Bounds from concavity in the spinless t–V model on the three-leg ladder at n = 1/6

Spinless fermions move on an infinite one-dimensional lattice with sites A, B and C in each cell. Each cell's bonds, with the far end's cell offset in brackets, are of three types:
  α (legs): A–A(1), C–C(1)
  β (legs): B–B(1)
  γ (rungs): A–B, B–C
Coordination numbers are 3 for A and C, and 4 for B.

  H = Σ_bonds [−t T_ij + V n_i n_j],

with T_ij = c†_i c_j + h.c. and n_i = c†_i c_i. Here t = 1 and V = 6. There are n = 1/6 fermions per site, or 1/2 per cell, and e is the ground-state energy per site. What do energy bounds at other values of V prove about w = ⟨∂H/∂V⟩ per site, in any ground state at V = 6?

Bounds on e and w are rounded outwards (lower ones down, upper ones up). Gaps come from the printed numbers.

Here w = (2/3)⟨n_i n_j on α bonds⟩ + (1/3)⟨n_i n_j on β bonds⟩ + (2/3)⟨n_i n_j on γ bonds⟩, averaged over equivalent terms. The ground state at V = 6 is a trial state at any other V, so e(V) ≤ e(6) + (V − 6)w. A lower bound at a larger V therefore limits w from below, and one at a smaller V from above.

Lower bounds come from Anderson's argument. In a symmetry-averaged state equivalent terms have equal means, so one cell of H − μ Σ n_i has the same mean as any cluster operator h with the same total coefficient for each type of term. That mean is at least the lowest level of h over all particle numbers. The equivalent sites are A ~ C. The coefficients are optimized on the sites A0 B0 C0 A1 B1 C1, and then on A0 B0 C0 A1 B1 C1 A2 B2 C2 A3 B3 C3 B4, in 1 s a point. Sites are named by position, so B1 is site B of cell 1. Upper bounds are from matrix-product states of bond dimension up to 56. The gap between the two is given relative to the energy that the upper bound gains over uncorrelated sites, filled at random.

At V = 6, with sites numbered from 1 as listed, the coefficients on six sites, at μ = −1.28, round to
  h = −2(T_14 + T_36)/2 − T_25 − 2(T_12 + T_23 + T_45 + T_56)/4 + 12(n_1 n_4 + n_3 n_6)/2 + 6 n_2 n_5 + 12(n_1 n_2 + n_2 n_3 + n_4 n_5 + n_5 n_6)/4 + 2.56(n_1 + n_3 + n_4 + n_6)/4 + 1.28(n_2 + n_5)/2.
With 0, 1, 2, … fermions the lowest levels are about 0.00, −1.067, −1.064, 0.82, 10.35, 20.04, 33.84. The proved minimum gives e ≥ [−1.0672 − 1.28 × 0.5]/3 ≥ −0.5691.

At V = 12, the coefficients on six sites, at μ = −1.09, round to
  h = −2(T_14 + T_36)/2 − T_25 − 2(T_12 + T_23 + T_45 + T_56)/4 + 24(n_1 n_4 + n_3 n_6)/2 + 12 n_2 n_5 + 24(n_1 n_2 + n_2 n_3 + n_4 n_5 + n_5 n_6)/4 + 2.18(n_1 + n_3 + n_4 + n_6)/4 + 1.09(n_2 + n_5)/2.
The levels are about 0.00, −1.162, −1.161, 1.08, 19.48, 37.64, 63.27. The proved minimum gives e ≥ [−1.1622 − 1.09 × 0.5]/3 ≥ −0.5691.

The table's other lower bounds, including all those on 13 sites, come from separate certificates that are not shown. Unless stated otherwise, what follows uses the better lower bound in each row.
V | lower bound, 6 sites | lower bound, 13 sites | upper bound | uncorrelated sites | gap
0 | −0.5691 | −0.4727 | – | – | –
1.5 | −0.5691 | −0.4555 | – | – | –
3 | −0.5691 | −0.4453 | −0.4234 | 0.1389 | 3.9%
4.5 | −0.5691 | −0.4386 | – | – | –
6 | −0.5691 | −0.4339 | −0.4092 | 0.2778 | 3.6%
9 | −0.5691 | −0.4278 | – | – | –
12 | −0.5691 | −0.4241 | −0.3967 | 0.5556 | 2.9%
18 | −0.5691 | −0.4198 | – | – | –
24 | −0.5691 | −0.4173 | – | – | –

The chords from V = 6 are:
  to 0: w ≤ (−0.4092 + 0.4727)/6 ≤ 0.011
  to 1.5: w ≤ (−0.4092 + 0.4555)/4.5 ≤ 0.011
  to 3: w ≤ (−0.4092 + 0.4453)/3 ≤ 0.013
  to 4.5: w ≤ (−0.4092 + 0.4386)/1.5 ≤ 0.020
  to 9: w ≥ (−0.4278 + 0.4092)/3 ≥ −0.007
  to 12: w ≥ (−0.4241 + 0.4092)/6 ≥ −0.003
  to 18: w ≥ (−0.4198 + 0.4092)/12 ≥ −0.001
  to 24: w ≥ (−0.4173 + 0.4092)/18 ≥ −0.001
So −0.001 ≤ w ≤ 0.011, from V = 24 and 1.5. The trial state has 0.003 (uncertified). With six sites the range is −0.009 to 0.027. The short chord to 9 is not the best, and over so small a step the gap 0.0247 amounts to 0.0082 in w.

At V = 3 the best chords go to 24 and 0: w ≥ (−0.4173 + 0.4234)/21 ≥ 0.000 and w ≤ (−0.4234 + 0.4727)/3 ≤ 0.017, against 0.007 in the trial state.
At V = 12 the best chords go to 24 and 3: w ≥ (−0.4173 + 0.3967)/12 ≥ −0.002 and w ≤ (−0.3967 + 0.4453)/9 ≤ 0.006, against 0.001 in the trial state.
These two ranges overlap, so they do not prove that w changes at all. Concavity also fills in the table: e(7.5) is at least the average of −0.4339 and −0.4278, so at least −0.4309, and at most −0.4092 + 1.5 × (0.011) ≤ −0.3927.